Choosing N-representability conditions beyond P, Q and G: 10 electrons in 8 orbitals of the cation [CH2+]SNO

The cation CH₄NOS⁺ (SMILES [CH2+]SNO). Bond lengths in Å: C–S 1.61; C–H5, C–H6 1.08. We keep 10 electrons in 8 atom-centred combinations of RHF/cc-pVDZ orbitals, and freeze the other 30. They are 1 = sp(C→H5), 2 = s(H5), 3 = sp(C→H6), 4 = s(H6), 5 = sp(S), 6 = sp(N), 7 = p(C), 8 = p(S).

H = Σ h_pq E_pq + ½ Σ (pq|rs)(E_pq E_rs − δ_qr E_ps), where E_pq = a_p†a_q + b_p†b_q, and a and b annihilate up and down electrons. Our bounds are for this finite model, defined by these rounded integrals, with h_pq = h_qp, (pq|rs) = (qp|rs) = (rs|pq) and all others zero. Repulsion integrals under 5 were replaced by their mean field. All energies are in millihartree.
h11 = −3953, h22 = −2986, h33 = −3954, h44 = −2991, h55 = −3694, h66 = −3165, h77 = −3757, h88 = −3494, h12 = −407, h13 = 6, h14 = −96, h15 = −8, h16 = −4, h17 = −1, h18 = −5, h23 = −87, h24 = −46, h25 = 12, h26 = 4, h27 = −3, h28 = 2, h34 = −408, h35 = 54, h36 = 7, h37 = −3, h38 = 5, h45 = −9, h46 = −7, h47 = 6, h48 = −3, h56 = −4, h57 = 4, h58 = −13, h67 = −9, h68 = −79, h78 = −86
(11|11) = 811, (11|22) = 509, (11|33) = 635, (11|44) = 372, (11|55) = 249, (11|66) = 184, (11|77) = 604, (11|88) = 281, (22|22) = 812, (22|33) = 371, (22|44) = 256, (22|55) = 202, (22|66) = 143, (22|77) = 376, (22|88) = 214, (33|33) = 813, (33|44) = 510, (33|55) = 238, (33|66) = 199, (33|77) = 603, (33|88) = 277, (44|44) = 817, (44|55) = 180, (44|66) = 184, (44|77) = 376, (44|88) = 208, (55|55) = 608, (55|66) = 262, (55|77) = 253, (55|88) = 473, (66|66) = 724, (66|77) = 198, (66|88) = 281, (77|77) = 601, (77|88) = 295, (88|88) = 501
(12|12) = 16, (13|13) = 60, (14|14) = 8, (17|17) = 66, (23|23) = 9, (34|34) = 16, (37|37) = 66, (58|58) = 80, (78|78) = 6
(11|12) = 7, (11|13) = 20, (11|14) = 30, (11|15) = −8, (11|23) = 6, (11|24) = −6, (11|25) = −7, (11|34) = −22, (11|35) = 5, (11|45) = −7, (11|67) = 8, (11|68) = −7, (11|78) = −12, (22|12) = 30, (22|13) = 15, (22|14) = 18, (22|15) = −5, (22|23) = −30, (22|24) = −7, (22|25) = −11, (22|34) = −9, (22|68) = −5, (33|12) = −23, (33|13) = 20, (33|14) = 5, (33|23) = 32, (33|24) = −6, (33|25) = −6, (33|34) = 7, (33|45) = −8, (33|67) = 10, (33|78) = −13, (44|12) = −9, (44|13) = 16, (44|14) = −28, (44|15) = 5, (44|23) = 19, (44|24) = −7, (44|34) = 29, (44|45) = −12, (44|67) = 5, (44|78) = −5, (55|13) = −21, (55|14) = 7, (55|25) = 6, (55|68) = −6, (55|78) = −6, (66|13) = −13, (66|23) = 7, (66|56) = −5, (66|58) = 8, (66|67) = 5, (66|68) = 5, (77|12) = −11, (77|13) = 6, (77|14) = 15, (77|23) = 16, (77|34) = −10, (77|45) = −5, (77|67) = 7, (77|68) = −6, (77|78) = −5, (88|13) = −23, (88|14) = 6, (88|23) = 6
(12|23) = −5, (13|14) = −7, (13|23) = −7, (13|78) = −7, (17|18) = −6, (17|37) = 31, (17|38) = −6, (17|58) = 6, (18|37) = −6, (37|38) = −7, (56|58) = −5, (57|58) = −7

How cheaply can we bound the energy E of the lowest singlet to within 0.3? The variational 2-RDM (two-electron reduced density matrix) lower bound, or bootstrap, is a semidefinite program. Its unknowns are the one- and two-body moments (expectation values), and it minimizes ⟨H⟩ under conditions that the true state meets. The moments that it finds, the minimizer, need not be those of any state. They can be taken real, and averaged over spin rotations. We start with the sum rules ⟨N⟩ = 10, ⟨E_pq N⟩ = 10⟨E_pq⟩ and ⟨S²⟩ = 0, and with ⟨O†O⟩ ≥ 0 for every O that removes two electrons (the P condition), adds two (Q) or moves one (G). At each step we try further conditions, going on to larger ones, up to a limit, if none gains much. We shortlist them by their results, and from that list keep the cheapest that meets the target, or else the cheapest that gains at least half as much as the best.

For orbital 1, say, α1 = a1†a1, β1 = b1†b1, α1′ = 1 − α1, n1 = E11, q1 = n1 − 1, S1 is its spin, and s1 projects on single occupation. A configuration lists the number of electrons in each orbital. The upper bound comes from a trial state, here the lowest singlet eigenvector, at −22866.275. Its main configurations, with their weights rounded down, are 11112211 18.2%, 11202211 10.5%, 20112211 10.1%, 11112202 7.0%, 20202211 5.1%, 11202202 5.0%. Numbers are computed in floating point unless they are called proved. Proved bounds are rounded outwards. Unproved energies and gains can be off by 1 in their last digit, as we round them so that they add up. Working uses the printed numbers, an expectation value given without working uses the unrounded moments, and a 0 may be a small number rounded.

Step 1. P, Q and G give −22872.012, which leaves a gap of 5.737. We show a few of the moments, rounded, in units of 10⁻⁴. We mostly pick ones that differ a lot from the trial state's, or that a test below depends on.
moment | meaning | trial state | minimizer
S1·S2 | spin correlation of sp(C→H5) and s(H5) | −4173 | −4252
S1·S7 | spin correlation of sp(C→H5) and p(C) | 190 | 246
S1·S8 | spin correlation of sp(C→H5) and p(S) | −172 | −222
S3·S7 | spin correlation of sp(C→H6) and p(C) | 187 | 245
S3·S8 | spin correlation of sp(C→H6) and p(S) | −169 | −226
E31 | an electron from sp(C→H5) to sp(C→H6) | −386 | −374
E71E73 | electrons from sp(C→H5) to p(C) and from sp(C→H6) to p(C) | −59 | −166
Against the trial state, the minimizer changes the terms of H that move no electrons by −7.56. Among the others, it saves most on moving an electron from sp(C→H5) to sp(C→H6) (−0.98), then two electrons from sp(C→H5) and sp(C→H6) to p(C) (−0.67), then two electrons from sp(C→H5) and sp(C→H6) to p(C) and p(S) (−0.35).

Erdahl's T1 condition is ⟨O†O + OO†⟩ ≥ 0 for any sum O of products of three annihilators. The three-body terms cancel. T2 is like T1, but for products of a creator followed by two annihilators. The negative eigenvalues of the whole T1 matrix, over spin orbitals, add up to −1194 in those units, with most weight on products of the orbitals 347 (7%), 127 (7%), 123 (5%) and 234 (4%). Those of T2 add up to −5994, led by 7†34 (2%), 7†78 (2%), 7†12 (2%) and 8†34 (2%).

To find the numbered tests, we scan thousands of simple inequalities at the minimizer, and pick a few that it breaks, favouring short ones with a large estimated gain. For contrast, we sometimes add one that it meets.

(1) This tests the amplitude for moving two electrons from sp(C→H5) and sp(C→H6) to p(C) and p(S) with the T2 operators u = b8†a1a2, v = b3†a2a7 and w = b8†a1a3, writing (u,v) for ⟨u†v + vu†⟩.
(u,u) = ⟨α1α2β8′ + α1′α2′β8⟩ = ⟨β8 + α1α2 − α1β8 − α2β8⟩ = 6422 + 6 − 3965 − 2461 = 2
(v,v) = ⟨α2β3′α7 + α2′β3α7′⟩ = ⟨β3 − α2β3 + α2α7 − β3α7⟩ = 6053 − 2496 + 1642 − 2369 = 2830
(w,w) = ⟨α1α3β8′ + α1′α3′β8⟩ = ⟨β8 + α1α3 − α1β8 − α3β8⟩ = 6422 + 3600 − 3965 − 4007 = 2050
(u,v) = ⟨a7†b8†b3a1⟩ = 99
(u,w) = ⟨a3†a2α1 − a3†a2β8⟩ = 105 − 12 = 93
(v,w) = 0
For O = 20u − v − w, (O,O) = 400(2) + 2830 + 2050 − 40(99) − 40(93) + 2(0) = −2000, which is impossible. The trial state gives 4505. Mixing in 2000/6505 ≈ 31% of the trial state would repair it, so alone it can close at most that much of the gap.

(2) This tests the amplitude for moving an electron from s(H5) to sp(C→H6) with the T1 operators u = a1a2b7, v = a1b2a7 and w = a1a3b7.
(u,u) = ⟨α1α2β7 + α1′α2′β7′⟩ = ⟨1 − α1 − α2 − β7 + α1α2 + α1β7 + α2β7⟩ = 10000 − 5981 − 4016 − 4154 + 6 + 2341 + 1811 = 7
(v,v) = ⟨α1β2α7 + α1′β2′α7′⟩ = ⟨1 − α1 − β2 − α7 + α1β2 + α1α7 + β2α7⟩ = 10000 − 5981 − 4016 − 4154 + 2841 + 2506 + 1811 = 3007
(w,w) = ⟨α1α3β7 + α1′α3′β7′⟩ = ⟨1 − α1 − α3 − β7 + α1α3 + α1β7 + α3β7⟩ = 10000 − 5981 − 6053 − 4154 + 3600 + 2341 + 2369 = 2122
(u,v) = ⟨−a2†b7†b2a7⟩ = −170
(u,w) = ⟨−a3†a2 + a3†a2α1 + a3†a2β7⟩ = −17 + 105 + 4 = 92
(v,w) = ⟨−a3†b7†b2a7⟩ = −7
For O = 19u + v − w, (O,O) = 361(7) + 3007 + 2122 + 38(−170) − 38(92) − 2(−7) = −2286, which is impossible. The trial state gives 2211. So alone it can close at most 2286/4497 ≈ 51% of the gap.

(3) The spin of sp(C→H5) can couple to s(H5) only while that holds one electron, and S1·S2 is −¾ in a singlet and ¼ in a triplet. So S1·S2 ≥ −¾ s2.
⟨¾ s2 + S1·S2⟩ = ¾(5684) + (−4252) = 11, so it holds. The trial state gives 23.1.

Braces limit O to some orbitals. Three sets in braces give the orbitals for each of O's three factors. We can ask that a few orbitals have a positive reduced density matrix, with only the electron numbers and spins that the other orbitals can complete. Its higher moments are new unknowns, shared with any other condition on those orbitals.
A condition's cost is its number of Lagrange multipliers: one for an equation or inequality, and r(r + 1)/2 for each spin block with r rows, which makes 6304 for P, Q and G. Its least eigenvalue is that of its matrix at the current minimizer, in the moments' units, with a row for each distinct product of operators. Its gain is the rise in the bound when we add it and solve again. A density matrix has a row for each allowed state. Higher moments are chosen to make the least eigenvalue as large as possible, even where kept conditions share them.
To search for good orbitals for a type of condition, we estimate the gains of many choices, solve with up to three of the most promising, and list the best. Other candidates may just take the orbitals of a numbered test. In all we solve with 14 conditions, and list 10.
condition | cost | least eigenvalue | gain
(1) alone | 1 | – | 0.056
(2) alone | 1 | – | 0.059
(1) with any coefficients | 6 | −6.0 | 0.110
(2) with any coefficients | 6 | −6.2 | 0.064
density matrix of {1,2} | 15 | 0.93 | 0.000
density matrix of {1,2,3} | 105 | −0.95 | 0.454
density matrices of {1,2,3}, {1,2,4} and {1,2,7} | 315 | −1.4 | 0.970
T1 on {2}{1,2,4,7}{1,3,4,7,8} | 396 | −25 | 1.216
T1 on {1,2,3,4,7} | 875 | −23 | 1.576
T2 on {1,3,7,8}†{1,2}{2,3,8} | 1200 | −32 | 0.918
We keep the density matrices of {1,2,3}, {1,2,4} and {1,2,7}, and the gap falls to 4.767.

Step 2. The unit is now 10⁻⁵.
moment | meaning | trial state | minimizer
S3·S7 | spin correlation of sp(C→H6) and p(C) | 1866 | 2306
S3·S8 | spin correlation of sp(C→H6) and p(S) | −1688 | −2072
S4·S8 | spin correlation of s(H6) and p(S) | 1555 | 1982
E31 | an electron from sp(C→H5) to sp(C→H6) | −3857 | −3847
E71E73 | electrons from sp(C→H5) to p(C) and from sp(C→H6) to p(C) | −587 | −1590

The negative eigenvalues of T1 add up to −10867, led by 347 (8%), 348 (5%), 127 (5%) and 234 (5%). Those of T2 add up to −57548, led by 7†34 (3%), 8†34 (3%), 7†78 (2%) and 3†37 (2%).

(4) X = α3 + α4 + α7 − α5′ − 1 takes integer values, so X(X − 1) ≥ 0.
⟨½X(X − 1)⟩ = ⟨1 − α3 − α4 + 2 α5′ − α7 + α3α4 − α3α5′ + α3α7 − α4α5′ + α4α7 − α5′α7⟩ = 100000 − 60529 − 39854 + 2(450) − 41595 + 440 − 403 + 25323 − 412 + 16352 − 184 = 38, so it holds. The trial state gives 66.

We solve with 11 conditions, and list 7.
condition | cost | least eigenvalue | gain
(4) alone | 1 | – | 0.000
T2 on {1,2} | 39 | 155 | 0.000
T1 on {1,2,3,4} | 220 | −157 | 0.321
density matrices of {1,3,4}, {2,3,4}, {3,4,5} and {3,4,7} | 420 | −15 | 0.422
T1 on {1,2,3,4,7} | 875 | −187 | 0.752
density matrix of {1,2,3,4} | 902 | −8.3 | 1.171
T1 on {3,4}{1,3,7}{2,3,5,7,8} | 1271 | −313 | 1.237
We keep T1 on {1,2,3,4,7}, and the gap falls to 4.015.

Step 3. The unit is now 10⁻⁴.
moment | meaning | trial state | minimizer
S1·S8 | spin correlation of sp(C→H5) and p(S) | −172 | −224
S3·S7 | spin correlation of sp(C→H6) and p(C) | 187 | 242
S4·S8 | spin correlation of s(H6) and p(S) | 155 | 206
E31 | an electron from sp(C→H5) to sp(C→H6) | −386 | −382
E35 | an electron from sp(S) to sp(C→H6) | −745 | −773

The negative eigenvalues of T1 add up to −734, led by 347 (9%), 348 (5%), 127 (5%) and 134 (5%). Those of T2 add up to −3876, led by 7†34 (3%), 8†34 (3%), 7†78 (2%) and 8†78 (2%).

Doublet or quartet limits O to that spin. The Brillouin conditions are ⟨[H, E_pq]⟩ = 0, which holds in any eigenstate.
We solve with 17 conditions, and list 10.
condition | cost | least eigenvalue | gain
Brillouin conditions | 28 | – | 0.031
T2 on {6,7,8}†{3,4}{2,3,4} | 345 | −20 | 0.120
T2 on {3,4,7} | 423 | −2.7 | 0.004
T1 on {2,3,4,5,7} | 875 | −10 | 0.365
density matrix of {1,3,4,7} | 902 | −0.32 | 0.541
T1 on {3,4}{1,3,7}{2,3,5,7,8} | 1271 | −22 | 0.817
T1 on {3,4}{1,2,3,4,7}{1,2,4,5,7} | 1312 | −19 | 0.711
density matrices of {1,3,4,7} and {2,3,4,7} | 1804 | −0.33 | 0.569
T1 on {1,2,3,4,7,8} | 2695 | −25 | 1.068
quartet T2 on {1,2,3,4,5,6,7,8}†{1,3,4,7}{2,3,4,7} | 3240 | −13 | 0.783
We keep the density matrix of {1,3,4,7}, and the gap falls to 3.474.

Step 4.
moment | meaning | trial state | minimizer
S3·S8 | spin correlation of sp(C→H6) and p(S) | −169 | −224
S4·S7 | spin correlation of s(H6) and p(C) | −199 | −265
S4·S8 | spin correlation of s(H6) and p(S) | 155 | 209
E31 | an electron from sp(C→H5) to sp(C→H6) | −386 | −384
E35 | an electron from sp(S) to sp(C→H6) | −745 | −765
Against the trial state, the minimizer changes the terms of H that move no electrons by −4.76. Among the others, it saves most on moving an electron from sp(C→H5) to sp(C→H6) (−0.76), then an electron from sp(S) to sp(C→H6) (−0.25).

The negative eigenvalues of T1 add up to −666, led by 347 (7%), 127 (6%), 128 (5%) and 348 (5%). Those of T2 add up to −3339, led by 7†78 (2%), 7†34 (2%), 8†78 (2%) and 7†12 (2%).

T2′ extends T2 by letting each of its two squares add its own single annihilators, on any of the same orbitals, to O.
We solve with 12 conditions, and list 7.
condition | cost | least eigenvalue | gain
Brillouin conditions | 28 | – | 0.032
T1 on {2,3,4,5,7} | 875 | −9.9 | 0.335
density matrix of {1,2,3,7} | 902 | −0.17 | 0.444
doublet T1 on {1,3,4}{1,4,6}{2,3,4,5} | 990 | −12 | 0.348
T1 on {1,2,3,4,7,8} | 2695 | −19 | 0.691
T2′ on {1,3,7}†{1,2,7}{1,2,3,4,7,8} | 5037 | −11 | 0.648
T1 on {1,2,3,4,5,7,8} | 6958 | −22 | 1.624
We keep T1 on {1,2,3,4,5,7,8}, and the gap falls to 1.850.

Step 5.
moment | meaning | trial state | minimizer
S1·S7 | spin correlation of sp(C→H5) and p(C) | 190 | 209
S1·S8 | spin correlation of sp(C→H5) and p(S) | −172 | −190
S2·S7 | spin correlation of s(H5) and p(C) | −204 | −226
E31 | an electron from sp(C→H5) to sp(C→H6) | −386 | −378
E86 | an electron from sp(N) to p(S) | 2823 | 2848

The negative eigenvalues of T1 add up to −206, led by 778 (6%), 128 (5%), 346 (5%) and 348 (5%). Those of T2 add up to −1654, led by 8†78 (2%), 7†78 (2%), 8†27 (2%) and 7†18 (2%).

We solve with 10 conditions, and list 8.
condition | cost | least eigenvalue | gain
Brillouin conditions | 28 | – | 0.035
T1 on {1,2,6,7,8} | 875 | −5.6 | 0.030
density matrices of {1,2,4,7} and {1,3,7,8} | 1804 | −0.13 | 0.505
doublet T1 on {1,4,7}{2,7,8}{1,2,3,4,6,8} | 2485 | −8.2 | 0.143
T1 on {1,2,3,4,7,8} | 2695 | 0.06 | 0.000
T2′ on {1,2,3,4,7} | 10455 | −18 | 0.491
all of T1 | 15792 | −13 | 0.769
T2′ on {2,3,4,5,7}†{1,2,3,7,8}{2,3,6,7,8} | 20241 | −19 | 0.892
The last addition has cut the gain of T1 on {1,2,3,4,7,8} from 0.691 to 0.000. We keep the density matrices of {1,2,4,7} and {1,3,7,8}, and the gap falls to 1.345.

Step 6.
moment | meaning | trial state | minimizer
q7 | excess electrons in p(C) | −1697 | −1673
S1·S6 | spin correlation of sp(C→H5) and sp(N) | −32 | −38
S2·S6 | spin correlation of s(H5) and sp(N) | 29 | 35
E31 | an electron from sp(C→H5) to sp(C→H6) | −386 | −373
E86 | an electron from sp(N) to p(S) | 2823 | 2838

The negative eigenvalues of T1 add up to −161, led by 347 (5%), 348 (4%), 788 (4%) and 778 (4%). Those of T2 add up to −1349, led by 8†34 (2%), 4†34 (2%), 8†78 (2%) and 8†27 (2%).

condition | cost | least eigenvalue | gain
Brillouin conditions | 28 | – | 0.024
density matrices of {1,2,5}, {1,2,6}, {2,4,5} and {3,4,5} | 420 | −0.16 | 0.008
T1 on {2,3,4,7}{1,2,3,4,8}{1,3,4,6,7,8} | 5545 | −5.1 | 0.090
all of T1 | 15792 | −14 | 0.444
T2′ on {2,3,4,5,7}†{1,2,3,7,8}{2,3,6,7,8} | 20241 | −13 | 0.503
We keep all of T1, and the gap falls to 0.901.

Step 7.
moment | meaning | trial state | minimizer
S1·S3 | spin correlation of sp(C→H5) and sp(C→H6) | 77 | 83
S2·S8 | spin correlation of s(H5) and p(S) | 160 | 154
S3·S7 | spin correlation of sp(C→H6) and p(C) | 187 | 181
E31 | an electron from sp(C→H5) to sp(C→H6) | −386 | −376
E86 | an electron from sp(N) to p(S) | 2823 | 2831
Against the trial state, the minimizer changes the terms of H that move no electrons by −0.49. Among the others, it saves most on moving an electron from sp(C→H5) to sp(C→H6) (−0.31), then an electron from sp(N) to p(S) (−0.16), then an electron from sp(S) to sp(C→H6) (−0.12).

The negative eigenvalues of T2 add up to −527, led by 4†34 (2%), 2†12 (2%), 3†34 (2%) and 1†12 (2%).

condition | cost | least eigenvalue | gain
density matrices of {1,2,5}, {1,2,6}, {1,2,8} and {2,4,5} | 420 | −0.08 | 0.001
T2 on {1,2,3,4,5,6,7,8}†{1,2,4}{1,2,3,4,7} | 16824 | −2.9 | 0.044
T2′ on {1,2,3,4,5,6,7,8}†{1,2,3,4,7,8}{1,2,3,4,7,8} | 53620 | −18 | 0.680
We keep T2′ on {1,2,3,4,5,6,7,8}†{1,2,3,4,7,8}{1,2,3,4,7,8}, and the gap falls to 0.221.

These seven additions cost 80266, and meet the target. Leaving out each addition in turn would lose 0.000, 0.000, 0.000, 0.000, 0.000, 0.017 and 0.680. So all of T1, the costliest that the target can spare, could now be dropped, which would save 15792 and leave a gap of 0.238. For comparison, P, Q and G would leave 1.104 with all of T1 at a cost of 15792, or 0.067 with all of T2′ at a cost of 164856.

For the conditions that we kept, the Lagrange multipliers write H as a constant plus terms with nonnegative expectation values (a sum-of-squares certificate, too long to print). Rounding them and the trial state, checking in exact arithmetic and rounding the result outwards proves −22866.496 ≤ E ≤ −22866.274.
Evaluating the certificate in the trial state shows where the remaining gap is, rounded so as to add up: 0.003 in P, 0.013 in Q, 0.050 in G, 0.004 in the density matrix of {1,3,4,7}, 0.002 in the density matrices of {1,2,4,7} and {1,3,7,8}, 0.021 in all of T1 and 0.128 in T2′ on {1,2,3,4,5,6,7,8}†{1,2,3,4,7,8}{1,2,3,4,7,8}. The other conditions have under 0.001 each.